Three different atoms in a one-dimensional trap

Atoms A, B and C of masses 6, 1 and 3 move on a continuous line, each in a harmonic trap with ħ = ω = 1. Pairs repel by gδ(x − x′), with g(AB) = 3, g(AC) = 0.5 and g(BC) = 2. E is the lowest level of even parity of the internal motion, without the centre of mass's ½.

Bounds are rounded outwards (lower ones down, upper ones up). Gaps come from the printed numbers.

In mass-scaled coordinates this is a plane oscillator, where a pair of reduced mass μ makes a δ line of strength γ = g√μ: 3√(6/7) = 2.7775 for AB, 0.5√2 = 0.70711 for AC and 2√(3/4) = 1.7321 for BC. Each ordering fills a wedge of angle φ, with cos²φ = (6/7) × 2/6² = 1/21 (77.40°) for BAC, cos²φ = (6/7) × (3/4)/1² = 9/14 (36.70°) for ABC and cos²φ = 2 × (3/4)/3² = 1/6 (65.91°) for ACB. Free levels are 1, 3, 3, 3, 5, 5, 5, 5, …, and hard cores on all three pairs give 1 + 180°/77.40° in BAC, so 1 ≤ E ≤ 3.326.

In the free state with (0, 0) quanta along and across AB, √π V = 2.7775 + 0.70711 + 1.7321 ≈ 5.217, so first order estimates 1 + 5.217/√π = 3.943, beyond even the hard-core value.

Weinstein weakens each line by letting it act on only n Hermite modes. With G their free resolvent, each negative eigenvalue of 1/γ + G(ε) is a level lifted above ε. Take ε = 2.11 and the mode exp(−x²/2), which leaves 1.61 for the motion across. On one line G = Γ(−0.555)/2Γ(−0.055) = 0.09530. Between lines √π G = Σⱼ C(2j, j) 4⁻ʲ cos²ʲφ/(2j + 1 − ε):
AB and AC: −1/1.11 + (1/42)/0.89 + (1/1176)/2.89 + 3.37×10⁻⁵/4.89 + 1.41×10⁻⁶/6.89 + …, so the whole series gives G = −0.49302
AB and BC: −1/1.11 + (9/28)/0.89 + (243/1568)/2.89 + 0.0830/4.89 + 0.0467/6.89 + …, so G = −0.25743
AC and BC: −1/1.11 + (1/12)/0.89 + (1/96)/2.89 + (5/3456)/4.89 + 0.000211/6.89 + …, so G = −0.45323.
On AB, AC and BC, 1/γ + G = [[0.36004 + 0.09530, −0.49302, −0.25743], [−0.49302, 1.41421 + 0.09530, −0.45323], [−0.25743, −0.45323, 0.57735 + 0.09530]], with eigenvalues −0.0065, 0.836 and 1.81. Of one free level under 2.11, none can stay, so E ≥ 2.11. At 2.16, [[0.498, −0.470, −0.223], [−0.470, 1.552, −0.428], [−0.223, −0.428, 0.716]] lifts zero of one, too few.

Rayleigh–Ritz with polynomials in each wedge's polar coordinates gives upper bounds. Gaps are relative to the shift from 1, about 1.29.
n | trial functions | lower | upper | gap | time
1 | 7 | 2.11 | 2.32 | 16% | 70 ms
2 | 19 | 2.271 | 2.293 | 1.7% | 80 ms
4 | 61 | 2.2879 | 2.2920 | 0.32% | 0.10 s
8 | 127 | 2.2908 | 2.2920 | 0.093% | 0.16 s
16 | 271 | 2.29158 | 2.29191 | 0.026% | 0.31 s
32 | 433 | 2.29180 | 2.29191 | 0.0085% | 0.82 s
So 2.29180 ≤ E ≤ 2.29191. Eight modes give 1.821 without AB (whose trial ⟨V⟩ is 0.154), 1.953 without AC (whose trial ⟨V⟩ is 0.258) and 1.964 without BC (whose trial ⟨V⟩ is 0.139).

The same methods enclose the other low levels of this symmetry.
level | free | bounds (lower at n = 8) | all cores hard
second | 3 | [3.298468, 3.298477] | 1 + 180°/65.91° ≈ 3.731 in ACB
third | 3 | [4.1155, 4.1175] | 3 + 180°/77.40° ≈ 5.326 in BAC
fourth | 3 | [4.23664, 4.23759] | 1 + 360°/77.40° ≈ 5.651 in BAC
fifth | 5 | [5.224242, 5.224251] | 3 + 180°/65.91° ≈ 5.731 in ACB
sixth | 5 | [5.282399, 5.282431] | 1 + 180°/36.70° ≈ 5.905 in ABC

Scaling all couplings:
g(AB), g(AC), g(BC) | lower at n = 16 | upper
0.3, 0.05, 0.2 | 1.2643764 | 1.2643822
1.5, 0.25, 1 | 1.90892 | 1.90910
6, 1, 4 | 2.65709 | 2.65745
30, 5, 20 | 3.18617 | 3.18630